Moments of a positive wave function for a sextic potential in three dimensions

(a) A particle in three dimensions has H = −∇² + V with V = 4r⁶ + 4r⁴ + 2r² (ħ²/2m = 1). E₀ is its lowest energy with angular momentum ℓ = 1. Enclose E₀ by the method of Handy and Bessis, with no trial state.
(b) As in (a), with ℓ = 3.

Bounds are rounded outwards (lower ones down, upper ones up). Gaps and percentages come from the rounded numbers as printed.

(a) Writing ψ = rYf(r), with Y a spherical harmonic, makes f a radial function in 5 dimensions, with ∇²f = f″ + 4f′/r and weight r⁴.

The lowest eigenfunction f is positive, so μₙ = (r²ⁿ e^(−r⁴/2 − r²/2), f) are moments of a positive measure; set μ₀ = 1. Moving H onto the test function gives Eμₙ = (H(r²ⁿ e^(−r⁴/2 − r²/2)), f), which fixes each next moment.

Eμ₀ = 5μ₀ + 15μ₁ gives μ₁ = (E − 5)/15. Now μ₁ ≥ 0, that is E ≥ 5.

Eμ₁ = −10μ₀ + 9μ₁ + 23μ₂ gives μ₂ = (E² − 14E + 195)/345. By Cauchy–Schwarz, μ₀μ₂ − μ₁² ≥ 0, that is −4E² + 10E + 1175 ≥ 0. Its real zeros are near −15.9 and 18.435. It is negative for E ≥ 18.5, so E₀ < 18.5.

Eμ₂ = −28μ₁ + 13μ₂ + 31μ₃ gives μ₃ = (E³ − 27E² + 1021E − 5755)/10695. By Cauchy–Schwarz, μ₁μ₃ − μ₂² ≥ 0, that is −4E⁴ + 66E³ + 4211E² − 40260E − 258475 ≥ 0. Its real zeros are near −29.0, −4.50, 13.571 and 36.5. It is negative on [5, 13.5], so E₀ > 13.5.

So 13.5 ≤ E₀ ≤ 18.5, a gap of 32% of the height above the bottom of the well. Numerically (uncertified) E₀ ≈ 15.53. On the same scale the lower bounds 5.0 and 13.5 miss it by 68% and 13%, and the upper by 19%.

(b) Writing ψ = r³Yf(r), with Y a spherical harmonic, makes f a radial function in 9 dimensions, with ∇²f = f″ + 8f′/r and weight r⁸.

Eμ₀ = 9μ₀ + 23μ₁ gives μ₁ = (E − 9)/23. Now μ₁ ≥ 0, that is E ≥ 9.

Eμ₁ = −18μ₀ + 13μ₁ + 31μ₂ gives μ₂ = (E² − 22E + 531)/713. By Cauchy–Schwarz, μ₀μ₂ − μ₁² ≥ 0, that is −4E² + 26E + 4851 ≥ 0. Its real zeros are near −31.7 and 38.226. It is negative for E ≥ 38.3, so E₀ < 38.3.

Eμ₂ = −44μ₁ + 17μ₂ + 39μ₃ gives μ₃ = (E³ − 39E² + 2269E − 21303)/27807. By Cauchy–Schwarz, μ₁μ₃ − μ₂² ≥ 0, that is −4E⁴ + 114E³ + 10463E² − 191124E − 2526471 ≥ 0. Its real zeros are near −45.5, −9.20, 26.809 and 56.3. It is negative on [9, 26.8], so E₀ > 26.8.

So 26.8 ≤ E₀ ≤ 38.3, a gap of 35% of the height above the bottom of the well. Numerically (uncertified) E₀ ≈ 32.95. On the same scale the lower bounds 9.0 and 26.8 miss it by 73% and 19%, and the upper by 16%.